Testing whether energies add for a quadratic-plus-quartic potential in three dimensions

A particle in three dimensions has H = −∇² + V with V = r⁴/2 + 9r² (ħ²/2m = 1). E₀ is its lowest energy with angular momentum ℓ = 3. Writing ψ = r³Yf(r), with Y a spherical harmonic, makes f a radial function in 9 dimensions, with ∇²f = f″ + 8f′/r and weight r⁸. Let e₁ and e₂ be the corresponding energies with V replaced by V₁ = r⁴/2 and by V₂ = 9r². Prove or refute the claim E₀ ≥ e₁ + e₂.

Bounds are rounded outwards (lower ones down, upper ones up). Percentages and bounds on e₁ + e₂ come from the rounded numbers as printed.

Adding the two Hamiltonians counts the kinetic energy twice, so the claim is not automatic. For real W(r), integrating ‖f′ + Wf‖² by parts gives H = A†A + U, with A = d/dr + W and U = V + div W − W², where div W = W′ + 8W/r (it is enough to treat f that vanish near r = 0). As A†A ≥ 0, H ≥ inf U, and a number lies under U if the difference can be written with no negative term.

For V₁. With W = ar, U = r⁴/2 − a²r² + 9a, and inf U is largest near a = 1.65. For W = 3r/2,
  div W = 27/2 and W² = 9r²/4
  U = r⁴/2 − 9r²/4 + 27/2
  U − 351/32 = r⁴/2 − 9r²/4 + 81/32 = (1/2)(r² − 9/4)² ≥ 0
so e₁ ≥ 351/32 > 10.96.

For V₂. With W = ar, U = (9 − a²)r² + 9a, and inf U is largest near a = 3.00. For W = 3r,
  div W = 27 and W² = 9r²
  U = 27
so e₂ ≥ 27.

For V. The state f = e^(−ar²/2) has ⟨rⁿ⁺²⟩/⟨rⁿ⟩ = (n + 9)/(2a), and kinetic energy 9a/2. So ⟨H⟩ = 9a/2 + 99/(8a²) + 81/(2a), which has a minimum near a = 3.27, and a = 3 gives E₀ ≤ 27/2 + 11/8 + 27/2 = 227/8 < 28.38.

So E₀ ≤ 28.38 < 37.96 ≤ e₁ + e₂, and the claim is false. Numerically (uncertified) e₁ ≈ 11.845, e₂ ≈ 27.000 and E₀ ≈ 28.254, so the sum is off by 37% of the height above the bottom of the well.